Free energy of the Potts lattice gas on the kagome lattice

The infinite kagome lattice has sites A, B and C in each cell (x,y). The bonds are A–B, A–B(−1,0), A–C, A–C(0,−1), B–C, B–C(1,−1) and their translates, where a bare letter means cell 0. Each site is empty (0, with n = 0) or holds a particle a, b or c (n = 1). sᵢⱼ is 1 for two particles of the same species and otherwise 0. The Boltzmann weight has a factor (1/6)^sᵢⱼ for each bond and 4^nᵢ for each site. Z sums these weights on a box of N sites with free boundaries. Bound p = lim (ln Z)/N, which is −βf per site.

Bounds are rounded outwards (lower ones down, upper ones up). Gaps and percentages come from the printed numbers.

Give the states 0, a, b, c independent probabilities (4/13, 3/13, 3/13, 3/13) on every site. By Gibbs–Bogoliubov, p is at least any state's entropy plus its mean log weight, here 1.3778 + (54/169) ln(1/6) + (9/13) ln 4, so p ≥ 1.7650.

Order the sites by y, then x, then letter, and write the weight as a product of one factor W per site, which depends on that site and on a few earlier ones, its shield. Summing over the last site turns its W into a number R(shield), and so on backwards, so each site multiplies Z by between min R and max R. Moving a positive factor from some sites in one W to their translates in another leaves p unchanged, and can make R more even. Each site is numbered 0, and its shield 1, 2, … is the first k of its list.
A: B(−1,0), C(0,−1), C(1,−1), C(−1,0), C(2,−1), C(−2,0)
B: A, C(1,−1), C(2,−1), C(−1,0), C(3,−1), C(−2,0)
C: B, A, C(−1,0), C(2,−1), C(−2,0), C(1,−1)
Shield states are listed up to permuting the species.

With nothing moved, only the sites that interact with site 0 matter.
A: W = (1/6)^(s₀₁ + s₀₂) · 4^n₀, so R(00) = 1 + 3×4 = 13, R(0a) = R(a0) = 1 + 2/3 + 2×4 = 29/3, R(aa) = 1 + 1/9 + 2×4 = 82/9, R(ab) = 1 + 2×2/3 + 4 = 19/3.
B: W = (1/6)^(s₀₁ + s₀₂) · 4^n₀, so R(00) = 1 + 3×4 = 13, R(0a) = R(a0) = 1 + 2/3 + 2×4 = 29/3, R(aa) = 1 + 1/9 + 2×4 = 82/9, R(ab) = 1 + 2×2/3 + 4 = 19/3.
C: W = (1/6)^(s₀₁ + s₀₂) · 4^n₀, so R(00) = 1 + 3×4 = 13, R(0a) = R(a0) = 1 + 2/3 + 2×4 = 29/3, R(aa) = 1 + 1/9 + 2×4 = 82/9, R(ab) = 1 + 2×2/3 + 4 = 19/3.
Hence 19/3 × 19/3 × 19/3 ≤ e^(3p) ≤ 13 × 13 × 13, and 1.845 ≤ p ≤ 2.565.

At k = 2, move factors from 1 of A to 0 of B; 2 of A to 0 of C; 2 of B to 0 of C; 2 of C to 0 of A; 1 of C to 0 of B; 1,2 of A to 0,2 of B and 1,2 of C to 0,1 of B.
A: W = (1/6)^(s₀₁ + s₀₂) · 4^n₀ · (7/5)^(−n₀ + n₁ + n₂ − s₁₂), so R(00) = 1 + 3×20/7 = 67/7, R(0a) = R(a0) = 7/5 + 2/3 + 2×4 = 151/15, R(aa) = 7/5 + 1/9 + 2×4 = 428/45, R(ab) = 49/25 + 2×14/15 + 28/5 = 707/75.
B: W = (1/6)^(s₀₁ + s₀₂) · 4^n₀ · (5/7)^(2n₀ − n₂ − s₀₁ − s₀₂), so R(00) = 1 + 3×100/49 = 349/49, R(0a) = 7/5 + 2/3 + 2×20/7 = 817/105, R(a0) = 1 + 10/21 + 2×100/49 = 817/147, R(aa) = 7/5 + 7/45 + 2×20/7 = 458/63, R(ab) = 7/5 + 2×2/3 + 20/7 = 587/105.
C: W = (1/6)^(s₀₁ + s₀₂) · 4^n₀ · (5/7)^(2n₀ − n₁ − n₂ + s₁₂), so R(00) = 1 + 3×100/49 = 349/49, R(0a) = R(a0) = 7/5 + 10/21 + 2×20/7 = 797/105, R(aa) = 7/5 + 5/63 + 2×20/7 = 2266/315, R(ab) = 49/25 + 2×2/3 + 4 = 547/75.
Hence 707/75 × 817/147 × 349/49 ≤ e^(3p) ≤ 151/15 × 817/105 × 797/105, and 1.974 ≤ p ≤ 2.130.

Next, arbitrary moved factors are optimized for each side separately, the lower one by a local search. The upper bound is then the Markov entropy decomposition, which replaces the entropy per site by that of a site given its shield. Gaps are relative to Δ = p − 1.7541, the gain over uniformly random states, which is 0.282 at the midpoint of the best bounds.
k | shield states | p ≥ | p ≤ | gap/Δ | time
2 | 15 | 2.012 | 2.081 | 24% | 0.2 s
3 | 45 | 2.029 | 2.043 | 5.0% | 0.2 s
4 | 153 | 2.0316 | 2.0405 | 3.2% | 0.3 s
5 | 561 | 2.0341 | 2.0377 | 1.3% | 0.6 s
6 | 2,145 | 2.03560 | 2.03655 | 0.34% | 12 s

Adding C(1,−1) for A, C(2,−1) for B and C(−1,0) for C at k = 3 divides the gap by 4.9, while adding C(−1,0) for A, C(−1,0) for B and C(2,−1) for C at k = 4 removes 36% of it. The Bethe approximation, 2.0745, lies 13% of Δ above the best upper bound. At k = 5, the upper bound is 2.565 with nothing moved, 2.2534 with one-site factors, 2.0429 with pairs, 2.0378 with triples and 2.0377 with four-site factors, as with all factors.

The local distribution that attains the k = 6 upper bound has, uncertified, ⟨sᵢⱼ⟩ = 0.062 and ⟨nᵢ⟩ = 0.784, against 0.160 and 0.692 in the product state. With the weight 4^(nᵢ) changed to w^(nᵢ), w = 40/11 gives p ≤ 1.96240 and w = 22/5 gives p ≤ 2.11189. As p is convex in ln w, with slope ⟨nᵢ⟩, chords to p ≥ 2.03560 prove 0.768 ≤ ⟨nᵢ⟩ ≤ 0.801, averaged over sites.